Three electrons on a ring with two barriers

Three electrons (ħ = m = 1) move in the continuum on a ring of circumference 4, with −2 ≤ x ≤ 2, in the potential v(x) = 0.2χ[−1.5, −0.5] + 0.2χ[0.75, 1.25], where χ is 1 on its interval and 0 elsewhere. They have the softened Coulomb repulsion w(r) = 1/√(r² + 0.0625) along the chord r = (4/π)|sin(πΔx/4)|. E is the lowest doublet without flux. What does a flux Φ of half a quantum do?

Bounds, including those on w and one-electron levels, are rounded outwards (lower ones down, upper ones up). Gaps come from the printed numbers.

The lowest one-electron levels are:
Φ | orbital | free wavenumber | energy to first order in v | certified at least
0 | 1 | 0 | 0 + 0.075 | 0.073
0 | 2, 3 | ±(1/2)π | 1.234 + 0.075 ± 0.054 | 1.254, 1.363
0 | 4, 5 | ±π | 4.935 + 0.075 ± 0.016 | 4.993, 5.026
½ | 1, 2 | ±(1/4)π | 0.308 + 0.075 ± 0.021 | 0.361, 0.401
½ | 3, 4 | ±(3/4)π | 2.776 + 0.075 ± 0.005 | 2.848, 2.855
Dropping w gives E ≥ 2 × 0.073 + 1.254 = 1.400, and w ≥ w(4/π) ≥ 0.770 for each of three pairs raises that to 3.710.

A preliminary trial state gives E ≤ 5.16. Bazley's inequality w ≥ P[P(w + c)⁻¹P]⁻¹P − c holds for any projection P and shift c > 0. If P keeps the orbital products with energy under the cutoff 5.16 + 3c, all others stay at or above 5.16, and a finite matrix gives the bound. Projected singly, the pairs in the orbitals (1,1,2), even or odd under exchange, would trade means for harmonic means:
pair | number | ⟨w⟩ | 1/⟨1/(w + 0.7)⟩ − 0.7
(1,1) even | 1 | 1.499 | 1.240
(1,2) odd | 1.5 | 1.504 − 0.557 ≈ 0.947 | 0.912
(1,2) even | 0.5 | 1.504 + 0.557 ≈ 2.061 | 1.740
First order is about 1.400 + 1.499 + 1.5 × 0.947 + 0.5 × 2.061 ≈ 5.350. The cutoff 7.26 keeps 18 doublets and gives 5.077. The best trial state's main configurations in the first eight orbitals have these uncertified weights.
orbitals | energy | in that matrix's lowest state | in the best trial state
(1,1,2) | 2 × 0.073 + 1.254 = 1.400 | 0.9629 | 0.9519
(2,3,3) | 1.254 + 2 × 1.363 = 3.980 | 0.0253 | 0.0311
(1,2,5) | 0.073 + 1.254 + 5.026 = 6.353 | 0.0058 | 0.0075
(1,3,4) | 0.073 + 1.363 + 4.993 = 6.429 | 0.0056 | 0.0072
(2,4,4) | 1.254 + 2 × 4.993 = 11.240 | left out | 0.0006
(2,5,5) | 1.254 + 2 × 5.026 = 11.306 | left out | 0.0006
(1,2,3) | 0.073 + 1.254 + 1.363 = 2.690 | 0.0003 | 0.0004
all others | – | 0.0001 | 0.0007

Rayleigh–Ritz gives upper bounds, and gaps are relative to w's effect, 3.75.
c | cutoff | states | lower | upper | gap | time
0.7 | 7.26 | 18 | 5.077 | 5.171 | 2.5% | 30 ms
3 | 14.16 | 56 | 5.126 | 5.156 | 0.80% | 30 ms
7 | 26.16 | 136 | 5.1437 | 5.1491 | 0.14% | 40 ms
15 | 50.16 | 346 | 5.1470 | 5.1481 | 0.029% | 90 ms
30 | 95.16 | 930 | 5.147693 | 5.147780 | 0.0023% | 0.58 s
At the fixed cutoff 50.16, c = 0.75 gives 5.14219, c = 7.5 gives 5.14624, c = 15 gives 5.14701 and c = 16.5 gives only the omitted states' 50.16 − 3 × 16.5 = 0.66. Altogether 5.147693 ≤ E ≤ 5.147780.

The same method encloses the other states.
state | bound without w | main orbitals and weight | lower | upper | minus E
lowest quartet at Φ = 0 | 2.690 | (1,2,3), over 99% | 5.785211 | 5.785247 | [0.637431, 0.637554]
lowest doublet at Φ = ½ | 1.123 | (1,1,2), 95% | 4.871179 | 4.871264 | [−0.276601, −0.276429]
lowest quartet at Φ = ½ | 3.610 | (1,2,3), over 99% | 6.705843 | 6.705878 | [1.558063, 1.558185]
The flux lowers the ground state by between 0.276429 and 0.276601. The ground state is a doublet at both fluxes.

Other repulsions give:
w | ground state at Φ = 0 | at Φ = ½ | shift
0.1/√(r² + 0.0625) | doublet [1.79286, 1.79288] | doublet [1.51822, 1.51825] | [−0.27466, −0.27461]
0.25/√(r² + 0.0625) | doublet [2.37364, 2.37370] | doublet [2.09952, 2.09958] | [−0.27418, −0.27406]
0.5/√(r² + 0.0625) | doublet [3.32105, 3.32118] | doublet [3.04691, 3.04703] | [−0.27427, −0.27402]
1.5/√(r² + 0.0625) | doublet [6.89791, 6.89838] | doublet [6.61750, 6.61796] | [−0.28088, −0.27995]